Heat-bath dynamics of sequences of 3 letters with forbidden neighbours

Each site of an infinite chain holds one of a, b, c. There may be no string cb or cc. A configuration's weight has a factor 2 for each a and 3 for each b. At rate 1 each site is redrawn given all the others. Bound the generator's gap Δ in equilibrium.

All bounds are rounded outwards (lower ones down, upper ones up). The percentage width comes from the printed bounds.

Minus the generator is H = Σhᵢ, with projectors hᵢ = 1 − (conditional average over site i). In each context, with a dot for that site, the odds of a:b:c are
2:3:1 in a·a b·a
2:3:0 in a·b a·c b·b b·c
Elsewhere its value is forced.
The moves connect all fillings of 2 or more sites, so only constants are invariant.

Path coupling gives Δ ≥ κ if a one-site difference between two copies always heals faster, by κ, than it spreads. The same update rule extends to forbidden configurations, so the copies may pass through those. The difference heals at rate 1, and spreads at the total variation by which it shifts a neighbour's law. When the site beyond is a, b, c, that is:
difference | left | right | worst total
a/b | 1/6, 1/6, 0 | 0, 0, 0 | 1/6
a/c | 1/6, 1/6, 0 | 2/3, 3/5, 3/5 | 5/6
b/c | 0, 0, 0 | 2/3, 3/5, 3/5 | 2/3
So κ = 1 − 5/6 = 1/6.

H² is H plus anticommutators, and only nearby ones can be negative. They obey {hᵢ,hⱼ} ≥ −c(hᵢ + hⱼ), with c the largest canonical correlation below 1 between the two sites, given the rest. The leading cases, one for each nonzero value:
context | joint weights | c²
a··a | [[4,6,2], [6,9,3], [2,0,0]] | 1/9
a··b | [[4,6,0], [6,9,0], [2,0,0]] | 1/10
So c ≤ 1/3: H² ≥ (1 − 2c)H gives Δ ≥ 1/3.

The transfer matrix on a, b, c is [[2,3,1], [2,3,1], [2,0,0]]. From x(x² − 5x − 2) = 0 its top eigenvalue is (5 + √33)/2, with left vector (1, 1.265, 0.4215) and right (1, 1, 0.3723). Unrounded, these give P(aa) = 0.154, P(ab) = 0.231, P(ac) = 0.0286, P(ba) = 0.194, P(bb) = 0.292, P(bc) = 0.0362, P(ca) = 0.0648, which add up to 1 before rounding.

Upper bounds. A test function Σₓe^(ikx)uₓ gives Δ ≤ f/S, its Dirichlet form over its variance, per site. Below, [w] is 1 where the string w occurs and 0 elsewhere. For u = [a] − [c] at k = π, f sums probability × rate × |change|² over one direction of each move that contributes: (b→a)a 0.194 × 1/3 × 1; (b→a)b 0.292 × 2/5 × 1; (b→a)c 0.0362 × 2/5 × 1; (c→a) 0.0648 × 1/3 × 4; (c→b) 0.0648 × 1/2 × 1. S is the Fourier sum of the covariances at all distances, and both come from unrounded values. The best few distinct bounds from each length of string, with k the best multiple of π/2 or π/3 for each u:
u | mean | covariance at distance 0, 1, … | k | S | f | Δ ≤
[a] | 0.413 | 0.242, −0.0168, 0.00116 | π | 0.279 | 0.218 | 0.782
[c] | 0.0648 | 0.0606, −0.00420, 0.000291 | π | 0.0696 | 0.0540 | 0.776
[a] − [c] | 0.348 | 0.357, −0.0609, 0.00422 | π | 0.4874 | 0.3147 | 0.646
[b] − [c] | 0.457 | 0.378, 0.0462, −0.00320 | 0 | 0.464 | 0.347 | 0.748
[bb] | 0.292 | 0.207, 0.0778, 0.00589 | 0 | 0.373 | 0.374 | 1.01
[ca] | 0.0648 | 0.0606, −0.00420, 0.000291 | π | 0.0696 | 0.0540 | 0.776
[aca] | 0.0286 | 0.0278, −0.000819, 0.00116 | π | 0.03194 | 0.03832 | 1.20
[bca] | 0.0362 | 0.0349, −0.00131, −0.00131 | 2π/3 | 0.0377 | 0.0446 | 1.19
Optimizing u on 2, 3, 4, 5, 6 sites (4, 10, 24, 58, 140 parameters, 0.09 s) gives Δ ≤ 0.6221, 0.620018, 0.620014, 0.620014, 0.620014 at k = π.

Lower bounds. Let εₘ be the least nonzero level of m consecutive terms with the worst fixed boundary. Terms more than 1 apart commute, so their products are ≥ 0, and ‖h‖ ≤ 1. Squaring the block and adding its translates, as Knabe did, then gives Δ ≥ (mεₘ − 1)/(m − 1). Gosset and Mozgunov's weights j(m + 1 − j) on the terms give (28/27)(ε₆ − 3/28) at m = 6. A semidefinite program also finds a γ for which H² − γH splits into positive m-term pieces and positive distant products, so Δ ≥ γ.
m | largest matrix | εₘ ≥ | that boundary | Knabe | Gosset–Mozgunov | unknowns in the program | γ | seconds
2 | 7 | 2/3 | a…a | 1/3 | 1/3 | 10 | 0.599 | 0.03
3 | 17 | 0.6456 | a…a | 0.4684 | 12/25 | 87 | 0.619978 | 0.04
4 | 41 | 0.6361 | a…a | 0.5148 | 0.519 | – | not run | <0.01
5 | 99 | 0.6311 | a…a | 0.538 | 0.534 | – | not run | 0.01
6 | 239 | 0.6281 | a…a | 0.553 | 0.540 | – | not run | 0.09

So 0.619978 ≤ Δ ≤ 0.620014, a width of 0.0058% of the upper bound.